Searching for the best lower bound from a fixed number of operators: the π electrons of the cyclopentadienyl radical with its C5–H10 bond stretched to 1.65 Å

The cyclopentadienyl radical (C₅H₅, SMILES C1=CC=C[CH]1, with its heavy atoms numbered from the left), with its C5–H10 bond stretched from 1.08 to 1.65 Å. Bond lengths in Å: C1–C2, C3–C4 1.36; C2–C3 1.46; C4–C5, C1–C5 1.42. We keep 5 electrons in 5 delocalized ROHF/6-31G* orbitals of the doublet, named by their main parts, and freeze the other 30. Filled in the mean field: 1 = p(C1) + p(C2) + p(C3) + p(C4) + p(C5), 2 = p(C1) + p(C2) − p(C3) − p(C4). Half filled: 3 = p(C2) + p(C3) − p(C5). Empty: 4 = p(C1) − p(C2) − p(C3) + p(C4) − p(C5), 5 = p(C1) − p(C2) + p(C3) − p(C4).

Let a_p and b_p remove an up and a down electron from orbital p, and E_pq = a_p†a_q + b_p†b_q. Then H = Σ h_pq E_pq + ½ Σ (pq|rs) (E_pq E_rs − δ_qr E_ps) is defined by these rounded integrals, with h_pq = h_qp and (pq|rs) = (qp|rs) = (rs|pq). Any others are set to zero. That can drop small repulsion integrals, apart from their mean field, which we add to h. With that and the rounding, this H is only a model of the active space. Energies are in millihartree.
h11 = −1691, h22 = −1507, h33 = −1473, h44 = −1214, h55 = −1212, h13 = 19, h14 = 1, h25 = −8, h34 = 32
(11|11) = 343, (11|22) = 333, (11|33) = 324, (11|44) = 335, (11|55) = 350, (22|22) = 345, (22|33) = 296, (22|44) = 337, (22|55) = 343, (33|33) = 373, (33|44) = 350, (33|55) = 312, (44|44) = 388, (44|55) = 324, (55|55) = 404
(12|12) = 95, (13|13) = 78, (14|14) = 46, (15|15) = 52, (23|23) = 20, (24|24) = 68, (25|25) = 73, (34|34) = 79, (35|35) = 52, (45|45) = 77
(11|13) = 10, (11|25) = −8, (11|34) = −11, (22|13) = 6, (22|14) = 27, (22|25) = 14, (22|34) = −21, (33|13) = −34, (33|14) = −32, (33|25) = −3, (33|34) = 53, (44|13) = −44, (44|14) = 16, (44|25) = 41, (44|34) = 36, (55|13) = 54, (55|14) = −9, (55|25) = −44, (55|34) = −51
(12|15) = −4, (12|23) = 7, (12|24) = 56, (12|35) = −58, (12|45) = 80, (13|14) = −14, (13|25) = −58, (13|34) = −66, (14|25) = 44, (14|34) = −15, (15|23) = −30, (15|24) = 38, (15|35) = 27, (15|45) = −4, (23|24) = −18, (23|35) = −17, (23|45) = 6, (24|35) = −15, (24|45) = 51, (25|34) = 29, (35|45) = −54

E₀ is the lowest energy of this finite-basis H for 5 electrons with total spin 1/2. ⟨H⟩ is linear in the moments γ_pq = ⟨E_pq⟩ and Γ(pq|rs) = ⟨E_pq E_rs⟩ − δ_qr γ_ps, the spin-free one- and two-electron reduced density matrices (RDMs). As H is real, we can take the state to be real, with γ_pq = γ_qp and Γ(pq|rs) = Γ(rs|pq) = Γ(qp|sr). Minimizing ⟨H⟩ over all values of the moments that meet a chosen set of necessary conditions is a semidefinite program, and gives a lower bound (the variational 2-RDM method, or bootstrap).

Our operators are the excitations E_pq, the triplet excitations M_pq = √6 b_p†a_q, the singlet pairs S_pq = b_q a_p + b_p a_q, the triplet pairs T_pq = √6 a_q a_p, the hole pairs S† and T†, and c_p = √2 a_p and c†. The square roots only clear fractions. Averaging a state over all directions of its spin leaves γ and Γ unchanged, so we always do so, for trial states too. Then γ and Γ determine the averages of our operators' products, through ⟨a_p†a_q⟩ = γ_pq/2, ⟨a_p†b_r†b_s a_q⟩ = [2Γ(pq|rs) + Γ(ps|rq)]/6 and ⟨a_p†a_r†a_s a_q⟩ = [Γ(pq|rs) − Γ(ps|rq)]/6, and the same with a and b exchanged.

The N-representability conditions that we impose are:
- Sum rules, two for the number of electrons and one for the total spin: Σ γ_pp = 5, Σ_r Γ(pq|rr) = 4γ_pq and Σ Γ(pq|qp) = −4.
- The square O†O has ⟨O†O⟩ ≥ 0 for every real combination O of the operators in a chosen basis, so that their moment matrix ⟨A†B⟩ is positive semidefinite. It has a block for each type of operator, and the constant 1 counts as type E. Complete blocks give the P (S, T), Q (S†, T†) and G (E, M) conditions.

For a cubic operator O, the three-body terms cancel in the anticommutator {O†, O} = O†O + OO†, which we take as its square. So ⟨{O†, O}⟩ ≥ 0 is one more condition on the same moments (Erdahl). Cubic operators in the basis get blocks of their own, with entries ⟨{A†, B}⟩. The blocks Ec and Ma hold the products E_pq c_r (spin 1/2) and M_pq a_r (spin 3/2), and if complete they give the T2 condition. Sc and Ta hold S_pq c_r (spin 1/2) and T_pq a_r (spin 3/2), and give T1. Not all are independent, as S_pq c_r + S_qr c_p + S_rp c_q = 0.

This H is small enough to diagonalize, so we do that first. To make a trial state, we take the main kets of the exact lowest state, and optimize and round their amplitudes. This trial state, which we don't normalize, gives an upper bound. In its kets, pq creates the singlet pair a_p†b_q† + a_q†b_p†, pp creates a_p†b_p†, and a lone p creates a_p†.
ψ = 500|11 22 3⟩ + 49|11 23 5⟩ − 48|11 44 3⟩ − 46|11 55 3⟩ − 39|11 33 4⟩ + 29|12 45 3⟩ − 28|22 55 3⟩ + 27|12 33 5⟩ + 27|13 22 4⟩ − 27|22 34 1⟩ + 26|22 33 1⟩ − 26|22 44 3⟩ − 23|11 25 4⟩ − 20|25 33 1⟩ + 17|22 55 1⟩ + 14|11 25 3⟩ − 13|33 55 1⟩ − 12|22 44 1⟩ + 9|11 22 4⟩ − 9|11 45 2⟩ + 9|44 55 3⟩ + 7|33 55 4⟩ + 7|34 55 1⟩ − 6|22 33 4⟩ − 6|23 44 5⟩ − 6|24 33 5⟩ + 6|33 44 1⟩ + 5|25 44 1⟩ − 4|13 55 4⟩ + 3|14 23 5⟩ + 3|25 34 1⟩
Its energy is U ≈ −4952.918, and its correlation energy, counted from its first ket, is 56. The orbitals hold 1.94, 1.91, 1.02, 0.06 and 0.07 electrons. By the gap we mean U minus the lower bound, and by a gain or loss a rise or fall of the lower bound. We also use E₀ to judge our progress and decide when to stop.

We start with every linear and quadratic operator in the basis. The bound is then −4967.45.

We may add 10 operators, and want the smallest gap. We first choose them greedily. At each step we look for single operators or small groups that would rule out the current minimizer, and shortlist them, mainly by cheap estimates that use ψ. We try each candidate by solving again, and keep the one that raises the bound most per operator. Those that we show or work through are picked afterwards: the winner, and a sample that favours large gains and violations. Choices are made before rounding, and ties or very near ties are broken arbitrarily. Gains, losses and computed bounds follow from the rounded gaps, so a very small gain or loss shows as zero. Moments, matrix entries, weights and other diagnostics are each rounded from unrounded values, so they can disagree in the last digits, or show as zero when small. Numbers are computed in floating point unless they are called proved. Proved bounds are rounded outwards, and the windows between them come from the printed numbers, as do percentages. By the minimizer we mean the optimal moments, taken near their analytic centre if they aren't unique.

The dual solution is a certificate: it writes ⟨H⟩ as the bound plus nonnegative terms, such as weighted squares. A term's slack is its value in ψ, so the slacks add up to the gap and show where the bound, or ψ, falls short. In a tight certificate, an operator's square can therefore have a large weight only if the operator nearly annihilates ψ. A certificate's split into squares isn't unique, so squares that we quote in different places can come from different splits. If a square averages to −v at the minimizer, forcing it up to zero should raise the bound by about kv²/2, where k is its stiffness. A new operator often gains more than that, since it allows other squares too. One extra solve gives the stiffness of every square: 1/k = gᵀ(∇²Φ)⁻¹g, where g is the gradient of that average with respect to the independent moments, and Φ = −μ Σ log det is the interior-point solver's barrier, summed over the blocks and scalar inequalities, at the central path's point with μ = gap/200.

Step 1. The gap is 14.53. We try 28 candidates, and show 11.
Slack in each block or other part of the certificate, leaving out any that rounds to zero: E 4.4, M 3.3, S 3.1, S† 2.2, T 1.5.
Terms with most slack, taking at most one from each block: the square of E13 − 0.84 E34 + 0.74 E55 − 1.47 + … with weight 77 has 1.9; the square of M14 + 0.65 M25 + 0.18 M33 − 0.13 M52 + … with weight 40 has 1.4; the square of T25 − 0.61 T34 + 0.55 T14 + 0.05 T13 with weight 7.9 has 0.9.
(a) The minimizer has Γ(22|22) = 1.73 (1.87 in ψ). For A = S22c5 and B = S44c5,
⟨{A†, A}⟩ = 8 − 8γ22 − 4γ55 + 4Γ(22|22) + 4Γ(22|55) = 0.035
⟨{A†, B}⟩ = 4Γ(24|24) = −0.87, ⟨{B†, B}⟩ = 8 − 8γ44 − 4γ55 + 4Γ(44|44) + 4Γ(44|55) = 7.54
So O = A + 0.1B has ⟨{O†, O}⟩ = −0.064, against 0.077 in ψ.
Adding S22c5 and S44c5 would give the enlarged matrix the lowest eigenvalue −0.064, whose eigenvector's square has stiffness 110, which suggests a gain of 0.23. They gain 0.27, though neither helps alone.
(b) The minimizer has γ33 = 1.07 (1.02 in ψ) and Γ(11|22) = 3.61 (3.73 in ψ). For A = T12a5, B = T13a4 and C = T23a5,
⟨{A†, A}⟩ = 6 − 3γ11 − 3γ22 − 3γ55 + Γ(11|22) + Γ(11|55) − Γ(12|21) − Γ(15|51) + Γ(22|55) − Γ(25|52) = −0.01
⟨{A†, B}⟩ = Γ(23|54) − Γ(24|53) = 0.023, ⟨{B†, B}⟩ = 6 − 3γ11 − 3γ33 − 3γ44 + Γ(11|33) + Γ(11|44) − Γ(13|31) − Γ(14|41) + Γ(33|44) − Γ(34|43) = 0.01
⟨{A†, C}⟩ = 3γ13 + Γ(12|23) − Γ(13|22) − Γ(13|55) + Γ(15|53) = 0.03, ⟨{B†, C}⟩ = Γ(12|45) − Γ(15|42) = −0.05, ⟨{C†, C}⟩ = 6 − 3γ22 − 3γ33 − 3γ55 + Γ(22|33) + Γ(22|55) − Γ(23|32) − Γ(25|52) + Γ(33|55) − Γ(35|53) = 0.10
So O = A − 0.9B − 0.5C has ⟨{O†, O}⟩ = −0.093, against 0.076 in ψ.
Adding T12a5, T13a4 and T23a5 would give eigenvalue −0.048 and stiffness 850, so we expect 1.0. They gain 0.92, and separately they gain 0.02, 0.00 and 0.00.
(c) The minimizer has Γ(22|22) = 1.73 (1.87 in ψ). For A = S14c2 and B = S22c5,
⟨{A†, A}⟩ = 4 − 2γ11 − 2γ22 − 2γ44 + Γ(11|22) + 2Γ(11|44) + 2Γ(14|41) + Γ(22|44) = 0.020
⟨{A†, B}⟩ = −2Γ(12|45) − 2Γ(15|42) = 0.057, ⟨{B†, B}⟩ = 8 − 8γ22 − 4γ55 + 4Γ(22|22) + 4Γ(22|55) = 0.035
So O = A − 0.9B has ⟨{O†, O}⟩ = −0.054, against 0.041 in ψ.
Adding S14c2 and S22c5 would give eigenvalue −0.030 and stiffness 510, so we expect 0.23. They gain 0.37, though neither helps alone.
Gains from other candidates: S12c3, S22c5 and S33c5 → 0.45; S12c3, S23c4 and S33c2 → 0.41; S12c3 and S33c5 → 0.27; S13c2 and S33c5 → 0.09; S15c2 → 0.00; S15c2 and S22c4 → 0.42; S25c4, S33c4 and S35c2 → 0.26; S33c5 → 0.01.
We keep T12a5, T13a4 and T23a5. The new certificate has T13a4 in the square of T13a4 − 0.72 T12a5 + 0.72 T23a5, with weight 14.

Step 2. The gap is 13.61. We try 27 candidates, and show 9.
The off-diagonal moments that lower the minimizer's energy most, relative to ψ, are Γ(13|34) = 0.20 (0.17 in ψ; coefficient −132 in ⟨H⟩), Γ(45|54) = −0.04 (0.01 in ψ; coefficient 77 in ⟨H⟩) and Γ(24|24) = −0.22 (−0.17 in ψ; coefficient 68 in ⟨H⟩).
The minimizer has Γ(45|54) = −0.04 (0.01 in ψ; coefficient 77 in ⟨H⟩) and γ34 = −0.034 (−0.002 in ψ; coefficient 64 in ⟨H⟩). For A = M42a4, B = M52a5, C = M41a5 and D = M32a4,
⟨{A†, A}⟩ = 3γ44 − Γ(22|44) − 2Γ(24|42) − 3Γ(44|44) = 0.084
⟨{A†, B}⟩ = −Γ(44|55) − 2Γ(45|54) = 0.008, ⟨{B†, B}⟩ = 3γ55 − Γ(22|55) − 2Γ(25|52) − 3Γ(55|55) = 0.047
⟨{A†, C}⟩ = Γ(12|54) − Γ(14|52) = −0.063, ⟨{B†, C}⟩ = −2Γ(12|54) − Γ(14|52) = 0.069, ⟨{C†, C}⟩ = 3γ44 − 2Γ(11|44) + Γ(11|55) − Γ(14|41) − Γ(15|51) − 2Γ(44|55) − Γ(45|54) = 0.14
⟨{A†, D}⟩ = 3γ34 − 2Γ(22|34) − Γ(23|42) − 3Γ(34|44) = −0.113, ⟨{B†, D}⟩ = −Γ(34|55) − 2Γ(35|54) = 0.048, ⟨{C†, D}⟩ = 0, ⟨{D†, D}⟩ = 3γ33 − 2Γ(22|33) + Γ(22|44) − Γ(23|32) − Γ(24|42) − 2Γ(33|44) − Γ(34|43) = 0.24
So O = A − B + 0.7C + 0.6D has ⟨{O†, O}⟩ = −0.11, against 0.15 in ψ.
Adding M32a4, M41a5, M42a4 and M52a5 would give eigenvalue −0.040 and stiffness 540, so we expect 0.43. They gain 0.47.
Other candidates:
add | lowest eigenvector of the enlarged matrix | eigenvalue −v | eigenvector's square in ψ | k | kv²/2 | gain
E44c1, E45c2, E54c2, E55c1 | 0.6 E54c2 − 0.6 E45c2 − 0.4 E44c1 + 0.4 E55c1 | −0.041 | 0.040 | 510 | 0.43 | 0.41
E44c2, E45c1, E45c3, E54c1, E55c2 | 0.6 E45c1 − 0.5 E54c1 + 0.3 E44c2 − 0.3 E55c2 + … | −0.047 | 0.040 | 580 | 0.64 | 0.57
M32a4, M41a5, M42a4, M43a5, M52a5 | 0.6 M42a4 − 0.5 M52a5 + 0.5 M41a5 + 0.3 M32a4 + … | −0.047 | 0.041 | 720 | 0.80 | 0.86
S12c3, S15c3, S33c5 | 0.9 S33c5 − 0.3 S15c3 + 0.2 S12c3 | −0.10 | 0.016 | 120 | 0.60 | 0.72
S12c3, S33c5 | S33c5 + 0.2 S12c3 | −0.086 | 0.034 | 98 | 0.36 | 0.34
S12c5, S15c2, S22c4, S23c5, S55c3 | 0.6 S22c4 − 0.5 S15c2 + 0.4 S23c5 + 0.4 S12c5 + … | −0.053 | 0.028 | 1100 | 1.5 | 1.96
S33c4 | S33c4 | −0.0072 | 0.047 | 170 | <0.01 | 0.01
T12a4, T13a5, T23a4 | 0.6 T13a5 + 0.6 T12a4 + 0.5 T23a4 | −0.042 | 0.012 | 1100 | 1.0 | 0.89
We keep S12c5, S15c2, S22c4, S23c5 and S55c3. The new certificate has S55c3 in the square of S15c2 − 0.75 S22c4 − 0.64 S23c5 − 0.12 S55c3 + …, with weight 28, and its cross terms with S55c3 supply −8.2 of the coefficient −34 of Γ(23|35) in ⟨H⟩.

Step 3. The gap is 11.65. We try 24 candidates, and show 11.
(a) The minimizer has Γ(11|55) = 0.06 (0.10 in ψ) and γ44 = 0.078 (0.064 in ψ). For A = S55c1 and B = S44c1,
⟨{A†, A}⟩ = 8 − 4γ11 − 8γ55 + 4Γ(11|55) + 4Γ(55|55) = 0.051
⟨{A†, B}⟩ = 4Γ(45|45) = 0.111, ⟨{B†, B}⟩ = 8 − 4γ11 − 8γ44 + 4Γ(11|44) + 4Γ(44|44) = 0.11
So O = A − 0.8B has ⟨{O†, O}⟩ = −0.056, against 0.15 in ψ.
Adding S44c1 and S55c1 would give eigenvalue −0.046 and stiffness 140, so we expect 0.15. They gain 0.27, and separately they gain 0.00 and 0.11.
(b) The minimizer has γ33 = 1.05 (1.02 in ψ). For A = T23a4 and B = T13a5,
⟨{A†, A}⟩ = 6 − 3γ22 − 3γ33 − 3γ44 + Γ(22|33) + Γ(22|44) − Γ(23|32) − Γ(24|42) + Γ(33|44) − Γ(34|43) = 0.034
⟨{A†, B}⟩ = Γ(12|54) − Γ(14|52) = −0.053, ⟨{B†, B}⟩ = 6 − 3γ11 − 3γ33 − 3γ55 + Γ(11|33) + Γ(11|55) − Γ(13|31) − Γ(15|51) + Γ(33|55) − Γ(35|53) = 0.043
So O = A + 0.9B has ⟨{O†, O}⟩ = −0.027, against 0.029 in ψ.
Adding T13a5 and T23a4 would give eigenvalue −0.014 and stiffness 980, so we expect 0.10. They gain 0.10, though neither helps alone.
(c) The minimizer has Γ(23|42) = 0.039 (0.005 in ψ; coefficient −36 in ⟨H⟩) and γ33 = 1.05 (1.02 in ψ). For A = S23c5, B = S24c5, C = S22c4 and D = S55c3,
⟨{A†, A}⟩ = 4 − 2γ22 − 2γ33 − 2γ55 + 2Γ(22|33) + Γ(22|55) + 2Γ(23|32) + Γ(33|55) = 0.056
⟨{A†, B}⟩ = −2γ34 + 2Γ(22|34) + 2Γ(23|42) + Γ(34|55) = 0.081, ⟨{B†, B}⟩ = 4 − 2γ22 − 2γ44 − 2γ55 + 2Γ(22|44) + Γ(22|55) + 2Γ(24|42) + Γ(44|55) = 0.127
⟨{A†, C}⟩ = 2Γ(23|45) = −0.018, ⟨{B†, C}⟩ = 2γ25 − 2Γ(22|25) + 2Γ(24|45) = 0.030, ⟨{C†, C}⟩ = 8 − 8γ22 − 4γ44 + 4Γ(22|22) + 4Γ(22|44) = 0.10
⟨{A†, D}⟩ = 2γ25 − 2Γ(23|35) − 2Γ(25|33) − 2Γ(25|55) = −0.275, ⟨{B†, D}⟩ = −2Γ(23|45) − 2Γ(25|43) = −0.03, ⟨{C†, D}⟩ = 0, ⟨{D†, D}⟩ = 8 − 4γ33 − 8γ55 + 4Γ(33|55) + 4Γ(55|55) = 3.68
So O = A − 0.6B + 0.3C + 0.1D has ⟨{O†, O}⟩ = −0.023, against 0.052 in ψ.
Adding S24c5 would give eigenvalue −0.022 and stiffness 950, so we expect 0.23. It gains 0.38.
Gains from other candidates: M11a5 and M12a3 → 0.01; S14c3 → 0.32; S22c3 → 0.12; S25c4 → 0.32; S33c1 → 0.10; S35c2 → 0.35; S44c3 → 0.19; S55c1 → 0.11.
We keep S24c5. Since S24c5 takes an electron from the nearly empty orbital 4, and its adjoint puts an electron into the nearly full orbital 2, both nearly annihilate ψ, and its square averages to only 0.056 there. The new certificate has S24c5 in the square of S15c2 − 0.78 S23c5 − 0.73 S22c4 + 0.24 S24c5 + …, with weight 29, and its cross terms with S24c5 supply 20 of the coefficient 28 of Γ(22|25) in ⟨H⟩.

Step 4. The gap is 11.27. We try 18 candidates.
As a check, we then solve for each operator not yet in block Sc, with these gains: S11c2 → 0.00; S11c3 → 0.01; S11c4 → 0.22; S11c5 → 0.00; S12c3 → 0.00; S12c4 → 0.00; S13c2 → 0.00; S13c4 → 0.00; S13c5 → 0.00; S14c2 → 0.00; S14c3 → 0.18; S14c5 → 0.00; S15c3 → 0.00; S15c4 → 0.00; S22c1 → 0.00; S22c3 → 0.14; S22c5 → 0.00; S23c1 → 0.00; S23c4 → 0.00; S24c1 → 0.00; S24c3 → 0.00; S25c1 → 0.00; S25c3 → 0.25; S25c4 → 0.08; S33c1 → 0.08; S33c2 → 0.00; S33c4 → 0.03; S33c5 → 0.00; S34c1 → 0.07; S34c2 → 0.00; S34c5 → 0.00; S35c1 → 0.00; S35c2 → 0.25; S35c4 → 0.00; S44c1 → 0.00; S44c2 → 0.00; S44c3 → 0.17; S44c5 → 0.00; S45c1 → 0.00; S45c2 → 0.08; S45c3 → 0.00; S55c1 → 0.00; S55c2 → 0.00; S55c4 → 0.15.
The best of these is also the best of our candidates. We keep S25c3. Since S25c3 takes an electron from the nearly empty orbital 5, and its adjoint puts an electron into the nearly full orbital 2, both nearly annihilate ψ, and its square averages to only 0.088 there. The new certificate has S25c3 in the square of S15c2 − 0.42 S25c3 − 0.24 S23c5 − 0.19 S22c4 + …, with weight 26, and its cross terms with S25c3 supply 22 of the coefficient 108 of Γ(13|55) in ⟨H⟩.

With 10 operators added, the bound is −4963.94 and the gap is 11.02.

Later choices can make earlier ones redundant, so we next try swaps. We take out each of the added operators in turn, try up to 20 likely others in its place, and list the best of them. For up to seven rounds we make the best swap, unless it gains very little. After the first round, a table may show only the best swap and a random sample of the others.

Swap 1. The gap is 11.02.
take out | gap without it | put in | gap then
S12c5 | 11.47 | S25c1 | 11.02
S15c2 | 12.08 | S25c1 | 11.02
S22c4 | 12.75 | S14c3 | 12.28
S23c5 | 12.63 | S35c2 | 11.02
S24c5 | 11.30 | S55c1 | 11.08
S25c3 | 11.27 | S35c2 | 11.02
S55c3 | 12.42 | S55c4 | 11.89
T12a5 | 11.57 | S14c3 | 10.96
T13a4 | 11.78 | S14c3 | 11.41
T23a5 | 11.80 | S14c3 | 11.42
Without T12a5, the minimizer has γ33 = 1.05 (1.02 in ψ). For A = S14c3, B = S25c3 and C = S15c2,
⟨{A†, A}⟩ = 4 − 2γ11 − 2γ33 − 2γ44 + Γ(11|33) + 2Γ(11|44) + 2Γ(14|41) + Γ(33|44) = 0.040
⟨{A†, B}⟩ = 2Γ(12|45) + 2Γ(15|42) = −0.059, ⟨{B†, B}⟩ = 4 − 2γ22 − 2γ33 − 2γ55 + Γ(22|33) + 2Γ(22|55) + 2Γ(25|52) + Γ(33|55) = 0.075
⟨{A†, C}⟩ = Γ(23|54) = 0.001, ⟨{B†, C}⟩ = γ13 + Γ(12|23) − Γ(13|55) − Γ(15|53) = 0.025, ⟨{C†, C}⟩ = 4 − 2γ11 − 2γ22 − 2γ55 + Γ(11|22) + 2Γ(11|55) + 2Γ(15|51) + Γ(22|55) = 0.025
So O = A + 0.9B − 0.6C has ⟨{O†, O}⟩ = −0.025, against 0.016 in ψ.
We swap T12a5 for S14c3.

Swap 2. The gap is 10.96.
take out | gap without it | put in | gap then
S12c5 | 11.64 | S25c1 | 10.96
S14c3 | 11.57 | T12a5 | 11.02
S15c2 | 12.35 | S25c1 | 10.96
S22c4 | 12.71 | S55c1 | 12.22
S23c5 | 12.71 | S35c2 | 10.96
S24c5 | 11.37 | S55c1 | 10.94
S25c3 | 12.02 | S35c2 | 10.96
S55c3 | 12.57 | S55c4 | 12.05
T13a4 | 11.42 | S11c4 | 11.19
T23a5 | 11.42 | S11c4 | 11.19
These swaps would gain very little, if anything, so we stop.

A greedy search favours the blocks that it has already opened. So for each block that lacks more than 5 operators at the start, we also try filling it first, and using the others only once it stops gaining. In both stages we undo any last steps that gain little per operator. These are the operators picked, with the gap after each:
Block Ec first: E44c2, E45c1, E54c1, E54c3 and E55c2 → 13.78; E12c3, E21c3 and E45c3 → 12.75; S15c2 and S22c4 → 12.04.
Block Ma first: M14a5, M42a4, M43a5, M52a5 and M53a4 → 13.29; M41a5 → 12.58; M32a4 → 11.89; M23a4 → 11.51; M22a5 → 11.31; M11a2 → 11.06.
Block Sc first: S15c2 and S22c4 → 14.11; S23c5 and S55c3 → 12.91; S12c5 → 12.29; S11c3, S25c3, S44c1 and S55c1 → 11.02; S11c4 → 10.59.
Block Ta first: T12a5, T13a4 and T23a5 → 13.61; T12a4, T13a5 and T23a4 → 12.72; S15c2 and S22c4 → 12.06; S35c2 → 11.75; S55c3 → 11.40.
We also try a beam search, with a tighter shortlist. It extends each basis by only its most promising candidates, and keeps the best four such bases of each size, counting those with equal gaps as one. It picks these, with the gap after each: S15c2 and S22c4 → 14.11; S23c5 and S55c3 → 12.91; S12c5 → 12.29; S25c3 → 12.01; S14c3 → 11.81; S22c1 and S44c1 → 10.99; S44c3 → 10.57.

We can also work downwards, by completing blocks and then repeatedly dropping the new operators that the certificate needs least, until few enough are left:
blocks completed | new operators | gap with them all | left after pruning | gap
Ec | 125 | 4.47 | E12c2, E13c3, E14c4, E45c2, E51c5, E52c4, E53c2, E53c5, E54c2, E55c1 | 13.51
Ma | 50 | 7.81 | M11a5, M12a3, M32a4, M33a5, M41a5, M42a4, M43a5, M51a4, M52a5, M53a4 | 11.81
Sc | 50 | 4.49 | S11c4, S12c5, S14c3, S15c2, S22c4, S33c1, S33c4, S44c1, S55c1, S55c3 | 12.58

The best choice that we kept is S12c5, S14c3, S15c2, S22c1, S22c4, S23c5, S25c3, S44c1, S44c3 and S55c3, with a gap of 10.57 against the greedy 11.02. It has 6 operators in common with the greedy choice.

Completing every cubic block would leave a gap of 3.40.

The sum-of-squares certificate for the conditions that we chose, rounded to rational numbers and verified in exact arithmetic, proves E₀ ≥ −4963.50. These are some of its main squares:
weight | operator | slack
75 | E13 + 0.79 E55 − 0.72 E34 − 1.73 + … | 1.3
40 | M14 + 0.7 M25 + 0.18 M33 − 0.17 M22 + … | 0.9
37 | M15 + 0.63 M24 + 0.15 M32 + 0.14 M23 + … | 0.8
40 | S15c2 − 0.52 S22c4 − 0.51 S23c5 − 0.41 S25c3 + … | 0.6
26 | S14c3 − 0.57 S23c5 + 0.43 S25c3 − 0.42 S12c5 + … | 0.9
14 | S25c3 − 0.71 S44c1 + 0.67 S23c5 − 0.58 S22c4 + … | 0.7
To see why M14 and M33 go together, note that M14|13 22 4⟩ = −M33|11 22 3⟩ and M14|22 34 1⟩ = M33|11 22 3⟩. In ψ, |13 22 4⟩, |22 34 1⟩ and |11 22 3⟩ have amplitudes 27, −27 and 500, so they cancel in M14 + 0.11 M33. Its square averages to 0.036 in ψ, against 0.074 for M14 alone.
Note that M15|12 33 5⟩ = −M32|11 22 3⟩ and M15|25 33 1⟩ = M32|11 22 3⟩. In ψ, |12 33 5⟩, |25 33 1⟩ and |11 22 3⟩ have amplitudes 27, −20 and 500, so they cancel in M15 + 0.094 M32. Its square averages to 0.050 in ψ, against 0.076 for M15 alone.

With the trial state, we have proved −4963.50 ≤ E₀ ≤ −4952.91, a window of 10.59, or 19% of ψ's correlation energy. Our earlier diagonalization gave E₀ ≈ −4953.14, so the lower bound is off by 10.36 and the upper by 0.23.